Ground-space overlaps and the gap of a 4-state chain with a matrix-product ground state

On an infinite chain with the states |0⟩, |1⟩, |2⟩, |3⟩, Ω has amplitudes ⋯A(s₁)A(s₂)⋯, where
A(0) = [[3,1], [2,0]]
A(1) = [[3,−2], [0,3]]
A(2) = [[0,1], [2,2]]
A(3) = [[2,−2], [0,1]]
In H = Σhᵢ, each h projects 2 adjacent sites on the kernel of their density matrix in Ω. Bound the bulk gap Δ.

All bounds are rounded outwards (lower ones down, upper ones up). Percentages come from the printed bounds.

The entries of A(s₁)A(s₂) give the 2-site states that occur in Ω:
(1,1): 11|00⟩ + 9|01⟩ + 2|02⟩ + 6|03⟩ + 5|10⟩ + 9|11⟩ − 4|12⟩ + 6|13⟩ + 2|20⟩ + 2|22⟩ + 2|30⟩ + 6|31⟩ − 4|32⟩ + 4|33⟩
(1,2): 3|00⟩ − 3|01⟩ + 5|02⟩ − 5|03⟩ + 3|10⟩ − 12|11⟩ − |12⟩ − 8|13⟩ + 3|21⟩ + 2|22⟩ + |23⟩ + 2|30⟩ − 10|31⟩ − 2|32⟩ − 6|33⟩
(2,1): 6|00⟩ + 6|01⟩ + 4|03⟩ + 6|10⟩ + 6|12⟩ + 10|20⟩ + 6|21⟩ + 4|22⟩ + 4|23⟩ + 2|30⟩ + 2|32⟩
(2,2): 2|00⟩ − 4|01⟩ + 2|02⟩ − 4|03⟩ + 9|11⟩ + 6|12⟩ + 3|13⟩ + 2|20⟩ + 2|21⟩ + 6|22⟩ − 2|23⟩ + 3|31⟩ + 2|32⟩ + |33⟩
They span 4 of 16 dimensions. Products of length 1 span all 2×2 matrices and 2 sites have exactly 4 zero-energy states. So on any longer stretch those differ only by their end indices, and Ω is the infinite chain's only one.

Lower bounds. Let εₘ be the least nonzero level of m consecutive terms with open ends. Terms more than 1 apart commute, so their products are ≥ 0, and ‖h‖ ≤ 1. Squaring the block and adding its translates, as Knabe did, then gives Δ ≥ (mεₘ − 1)/(m − 1), which no length below makes positive. A semidefinite program also finds a γ for which H² − γH splits into positive m-term pieces and positive distant products, so Δ ≥ γ.
m | largest matrix | εₘ ≥ | unknowns in the program | γ | seconds
2 | 64 | 0.3021 | 78 | fails (≈ −0.012) | 0.04
3 | 256 | 0.1750 | 1830 | 0.0662 | 5
4 | 1024 | 0.1331 | – | not run | 1

The transfer map E(X) = ΣA(s)XA(s)ᵀ is [[22,−7,−7,10], [6,11,4,−6], [6,4,11,−6], [8,4,4,14]] on X₁₁,X₁₂,X₂₁,X₂₂. From (x − 7)(x − 27)(x² − 24x + 252) = 0 its top eigenvalue is λ = 27, with left eigenvector L = [[4,−1], [−1,4]] and right R = [[34,5], [5,24]]. The next in modulus is 15.87e^(±0.23πi), so the correlation length is 1.88.

Inner products of n-site ground states are entries of Eⁿ:
E²: [[480,−219,−219,444], [174,71,22,−114], [174,22,71,−114], [336,60,60,228]]
E³: [[11484,−4869,−4869,13644], [3474,−805,−1148,−414], [3474,−1148,−805,−414], [9936,−540,−540,5832]]
They fix δ = ‖G_XY G_YZ − G_XYZ‖, where G projects on the zero-energy states of adjacent stretches X, Y, Z. Following Fannes, Nachtergaele and Werner, cover the chain by blocks XY of m terms, s = |X| = |Z| sites apart. Each is at least εₘ(1 − G), and those projectors add up to an operator with gap at least 1 − 2δ. Averaging over the s placements gives Δ ≥ (s/m)εₘ(1 − 2δ):
2+1+2 sites: δ ≤ 0.773, no bound
2+2+2 sites: δ ≤ 0.499, Δ ≥ (2/3)·0.1750·0.002 ≥ 0.000233
3+2+3 sites: δ ≤ 0.489, Δ ≥ (3/4)·0.1331·0.022 ≥ 0.00219
Nachtergaele's martingale method instead sorts an excitation by the leftmost site Z at which it leaves the ground space. If YZ has n sites and m terms, X is infinite and δ√n < 1, then Δ ≥ εₘ(1 − δ√n)²/m:
∞+2+1 sites: δ ≤ 0.441, δ√3 ≤ 0.764, Δ ≥ 0.3021·0.236²/2 ≥ 0.00841
∞+3+1 sites: δ ≤ 0.249, δ√4 ≤ 0.498, Δ ≥ 0.1750·0.502²/3 ≥ 0.0147
∞+4+1 sites: δ ≤ 0.124, δ√5 ≤ 0.278, Δ ≥ 0.1331·0.722²/4 ≥ 0.0173

One site has density matrix [[1556,791,478,429], [791,2430,374,1435], [478,374,1068,16], [429,1435,16,940]]/5994. A single mode Σₓe^(ikx)(Oₓ − ⟨O⟩)Ω is orthogonal to Ω, so Δ is at most its energy f/S, where f and S are the Fourier sums over all x of ⟨O₀†HOₓ⟩ and of the connected Cₓ = ⟨O₀†Oₓ⟩. Cₓ and S come from unrounded values. The 9 best distinct bounds from the |s⟩⟨t|, with k the best multiple of π/2 or π/3 for each O:
O | ⟨O⟩ | C₀, C₁, C₂ | f | k | S | Δ ≤
|0⟩⟨0| | 0.260 | 0.192, 0.0514, 0.0169 | 0.191 + 0.00699 cos k | 0 | 0.291 | 0.681
|0⟩⟨2| | 0.0797 | 0.172, −0.00439, −0.00250 | 0.19790 − 0.073612 cos k | 0 | 0.13807 | 0.901
|0⟩⟨3| | 0.0716 | 0.152, 0.00230, −0.00423 | 0.17165 − 0.021564 cos k | π/3 | 0.17098 | 0.941
|1⟩⟨1| | 15/37 | 330/1369, 0.0375, 0.0106 | 0.334 − 0.0278 cos k | 0 | 0.306 | 1.01
|1⟩⟨2| | 0.0624 | 0.174, 0.0387, 0.0102 | 0.2017 + 0.002716 cos k | 0 | 0.2411 | 0.848
|1⟩⟨3| | 0.239 | 0.0995, 0.0193, 0.00315 | 0.1261 − 0.006356 cos k | 0 | 0.1240 | 0.966
|2⟩⟨0| | 0.0797 | 0.253, −0.00439, −0.00250 | 0.309 − 0.0783 cos k | π/3 | 0.259 | 1.05
|2⟩⟨1| | 0.0624 | 0.402, 0.0387, 0.0102 | 0.542 − 0.0477 cos k | 0 | 0.468 | 1.06
|2⟩⟨2| | 178/999 | 0.146, 0.00755, −0.0104 | 0.163 − 0.0363 cos k | π/3 | 0.193 | 0.751
Optimizing a plane wave of one tensor that replaces the A's on 1, 2, 3, 4 sites (12, 48, 192, 768 parameters, 5 s) gives Δ ≤ 0.101, 0.0986, 0.0980, 0.0978 at k = 11π/48.

So 0.0662 ≤ Δ ≤ 0.0978, a width of 32% of the upper bound. Overlapping blocks reach 2.2% of the upper bound, and the martingale method 18%.